A spin glass with local fields on the square lattice, repeating every 20 sites

The infinite square lattice consists of the integer points (x, y), with metric R² = x² + y². Spins σ = ±1 have H = −Σ J σσ′ − Σ η σ, with bonds on the pairs at R² = 1. The couplings have periods (5,0) and (0,4). Counting x from 0 along each row, the rows y = 0 to 3 of a cell are abcde, fghij, klmno, pqrst. Two letters name a bond, which may cross into the next cell. Unless listed, J = 1 and η = 0.

Sample 1: J = −1 on ap, bq, cd, kp, rs; η = −1 on b; η = 1 on a, i, j, m; η = −2 on e, s; η = 2 on r.
Sample 2: J = −1 on ap, bc, cr, hi, kp, ns, pq, st; η = 1 on l, q; η = −2 on e, f, h, i, k, n, o, p.
Sample 3: J = −1 on ch, de, hi, jo, lq; η = 1 on d, g, q, s; η = −2 on e, f; η = 2 on j, k.
Sample 4: J = −1 on ab, ch, de, di, fj, gl, ij, kp, mr, qr; η = −1 on k; η = 1 on n, o; η = −2 on f, s; η = 2 on e.

Bound each sample's ground-state energy per cell, E₀, over all configurations of the infinite lattice.

Per cell, E = −S + 2W, where S is the sum of the strengths |J| and |η|, and W is that sum over the broken (positive) terms. A loop with a negative product of J, or a path [a…b] with a negative product of J and its two end fields, must break one of these terms. If such loops and paths are weighted so that those through each term add to at most its strength, their total weight is at most W. Those tried here repeat no letter, paths have at most 6 terms, and loops must close in the infinite lattice.

Sample 1 has S = 51. Its shortest candidates have 3 terms ([ab], [ae], [ej]), and the best weights give W ≥ 2. Breaking ej, a in every cell (a single letter is a field) would pay for these, but gives aetp no break. Allowing up to 4, 5 terms (15, 48 candidates) gives 7, 8.
The certificate puts weight 1 on [ab], aetp, bcrq, cdih, klqp, mnsr, [eji], [jots]. So E₀ ≥ −51 + 2·8 = −35.
Setting σ = −1 only on d, e, p, q, s, t breaks ae, di, ej, lq, ns, ot, qr, b, so W = 8 and E₀ = −35. The shortest loops and paths proved 25% of W. A ground state can break terms with spare strength only at zero density, and here these are af, bg, de, ds, fg, fj, fk, gh, gl, hm, in, ko, lm, no, e, m, r, s.

Sample 2 has S = 58. Its shortest candidates have 3 terms ([hi], [kl], [kp]), and the best weights give W ≥ 3. Breaking hi, kl, kp in every cell would pay for these, but gives aetp no break. Allowing up to 4, 5 terms (24, 59 candidates) gives 8, 9.
The certificate puts weight 1 on [hi], bchg, dets, kotp, mnsr, [fap], [fgl], [eabq], [klqp]. So E₀ ≥ −58 + 2·9 = −40.
Setting σ = +1 only on q, r, s breaks ap, bc, bq, ds, hi, kp, lq, mr, l, so W = 9 and E₀ = −40. The shortest loops and paths proved 33% of W. Strength is spare on cd, cr, di, ej, fj, fk, hm, ij, in, jo, lm, no, qr, e, h, i, k, n, o.

Sample 3 has S = 52. Its shortest candidates have 3 terms ([ej], [fg], [fj], [fk]), and the best weights give W ≥ 3. Breaking ej, f in every cell would pay for these, but gives bchg no break. Allowing up to 4, 5 terms (17, 48 candidates) gives 8, 9.
The certificate puts weight 1 on [ej], [fk], [fg], bchg, dets, hinm, lmrq, [jok], [eapq]. So E₀ ≥ −52 + 2·9 = −34.
Setting σ = +1 on the whole cell breaks ch, de, hi, jo, lq, e, f, so W = 9 and E₀ = −34. The shortest loops and paths proved 33% of W. Strength is spare on ab, af, bq, cd, cr, di, fj, gl, ij, kl, kp, no, ns, ot, pt, rs, d, s.

Sample 4 has S = 49. Its shortest candidates have 3 terms ([ko], [ns]), and the best weights give W ≥ 2. Breaking ko, ns in every cell would pay for these, but gives abgf no break. Allowing up to 4 terms (22 candidates) gives 8.
The certificate puts weight 1 on [ko], [ns], abgf, bcrq, dets, ghml, ijon, klqp. So E₀ ≥ −49 + 2·8 = −33.
Setting σ = −1 only on b, c, d, f, g, k, r, s breaks af, bq, gh, ij, kl, ko, ns, st, so W = 8 and E₀ = −33. The shortest loops and paths proved 25% of W. Strength is spare on ae, ap, cd, ch, di, ej, fj, fk, hi, mn, mr, ot, pt, rs, e, f, s.

All this took 0.1 s, with the cell's loops and paths already listed.